Model of an ion on its first red and second blue sidebands with a Stark term: which of two sectors lies lower

A doublet (σz = ±1, σ₊ = σ₋† = |↑⟩⟨↓|) couples to an untruncated oscillator a. In units of a's quantum,
H = a†a + 1.5σz − 0.25σz a†a + (aσ₊ + a†σ₋) + 0.6(a†²σ₊ + a²σ₋).
E₁ is the lowest energy among the states that H connects to |0,↓⟩ (no quanta), and E₂ the same for |0,↑⟩. Enclose E₂ − E₁.

Bounds are rounded outwards (lower ones down, upper ones up), and pivots are rounded down. Gaps come from the printed numbers.

First sector. aσ₊ annihilates |0,↓⟩, and a†²σ₊ and a†σ₋ alternately generate |0,↓⟩, |2,↑⟩, |3,↓⟩, |5,↑⟩, |6,↓⟩, …. In this chain d(n) = ⟨n|H|n⟩ and β(n) = ⟨n−1|H|n⟩², counting sites from 0.
|3j,↓⟩: d(2j) = 3j − 1.5 + 0.25(3j) = 3.75j − 1.5, β(2j) = 3j.
|3j+2,↑⟩: d(2j+1) = (3j+2) + 1.5 − 0.25(3j+2) = 2.25j + 3, β(2j+1) = 0.36(3j+2)(3j+1).
Thus d = −1.5, 3, 2.25, 5.25, 6, 7.5, 9.75, 9.75, … and β = 0, 0.72, 3, 7.2, 6, 20.16, 9, 39.6, ….

Second sector. a²σ₋ annihilates |0,↑⟩, and a†σ₋ and a†²σ₊ alternately generate |0,↑⟩, |1,↓⟩, |3,↑⟩, |4,↓⟩, |6,↑⟩, ….
|3j,↑⟩: d(2j) = 3j + 1.5 − 0.25(3j) = 2.25j + 1.5, β(2j) = 0.36(3j)(3j−1).
|3j+1,↓⟩: d(2j+1) = (3j+1) − 1.5 + 0.25(3j+1) = 3.75j − 0.25, β(2j+1) = 3j+1.
Thus d = 1.5, −0.25, 3.75, 3.5, 6, 7.25, 8.25, 11, … and β = 0, 1, 2.16, 4, 10.8, 7, 25.92, 10, ….

In the first sector, ψ = (50, −12, 7, −3) has Σψ² = 2702 and Σdψ² = −3750 + 432 + 110.25 + 47.25 = −3160.5, and the links subtract 2(600√0.72 + 84√3 + 21√7.2) ≥ 1421.9, so ⟨H⟩ ≤ (−3160.5 − 1421.9)/2702 ≤ −1.695. For any weight q > 0, a link can lower the energy by at most qψ(n)² + (β/q)ψ(n−1)², by a completed square. So H ≥ diag R, with R(n) = d(n) − q(n) − β(n+1)/q(n+1) and q(0) = 0. In the second sector, q(2j) = 0.64(3j) and q(2j+1) = 0.5(3j+1) give
R(2j) = 2.25j + 1.5 − 0.64(3j) − 2 = 0.33j − 0.5,
R(2j+1) = 3.75j − 0.25 − 0.5(3j+1) − 0.5625(3j+2) = 0.5625j − 1.875.
Beyond site 6, R(n) ≥ R(7) = −0.1875 ≥ x = −1.223, so there the pivots of H − x, eliminated inwards by p(n) = d(n) − x − β(n+1)/p(n+1), are at least q(n). From q(7) = 5, rounding down:
p(6): 9.473 − 10/5 → 7.473
p(5): 8.473 − 25.92/7.473 → 5.004
p(4): 7.223 − 7/5.004 → 5.824
p(3): 4.723 − 10.8/5.824 → 2.868
p(2): 4.973 − 4/2.868 → 3.578
p(1): 0.973 − 2.16/3.578 → 0.369
p(0): 2.723 − 1/0.369 → 0.012
All are positive, so E₂ ≥ −1.223 > −1.695 ≥ E₁.

Conversely, for E₂, ψ = (18, −50, 20, −14, 8, −4, 2) has Σψ² = 3504 and Σdψ² = 486 − 625 + 1500 + 686 + 384 + 116 + 33 = 2580, and the links subtract 2(900√1 + 1000√2.16 + 280√4 + 112√10.8 + 32√7 + 8√25.92) ≥ 6846.3, so ⟨H⟩ ≤ (2580 − 6846.3)/3504 ≤ −1.217. For E₁, q(2j) = 0.625(3j) and q(2j+1) = 0.64(3j+2) give
R(2j) = 3.75j − 1.5 − 0.625(3j) − 0.5625(3j+1) = 0.1875j − 2.0625,
R(2j+1) = 2.25j + 3 − 0.64(3j+2) − 1.6 = 0.33j + 0.12.
Beyond site 3, R(n) ≥ R(4) = −1.6875 ≥ x = −1.704, and from q(4) = 3.75:
p(3): 6.954 − 6/3.75 → 5.354
p(2): 3.954 − 7.2/5.354 → 2.609
p(1): 4.704 − 3/2.609 → 3.554
p(0): 0.204 − 0.72/3.554 → 0.001
Hence 0.472 ≤ E₂ − E₁ ≤ −1.217 + 1.704 = 0.487.

With more digits, and the two gaps' sum relative to the splitting of about 0.480:
last site kept | E₁ | E₂ | both gaps/splitting | decided | time
1 | [−1.88, −1.65] | [−1.69, −0.70] | 2.5 | no | 6 ms
3 | [−1.7027, −1.6964] | [−1.32, −1.15] | 0.37 | yes | 7 ms
5 | [−1.70057, −1.70011] | [−1.229, −1.212] | 0.036 | yes | 6 ms
7 | [−1.700430, −1.700402] | [−1.2208, −1.2193] | 0.0032 | yes | 7 ms
10 | [−1.70042215, −1.70042147] | [−1.220072, −1.220056] | 3.5e-5 | yes | 10 ms
So 0.480349 ≤ E₂ − E₁ ≤ 0.480367 from the last row, against 1.25 without the coupling. The last row's upper states have ⟨a†a⟩ ≈ 0.198 and ⟨σz⟩ ≈ −0.887, against ⟨a†a⟩ ≈ 1.44 and ⟨σz⟩ ≈ −0.533 (uncertified).

With the couplings scaled by λ:
λ | E₂ − E₁
0.25 | [1.19, 1.20]
0.5 | [1.03, 1.04]
0.75 | [0.792, 0.793]
1 | [0.480, 0.481]
1.25 | [0.0395, 0.0396]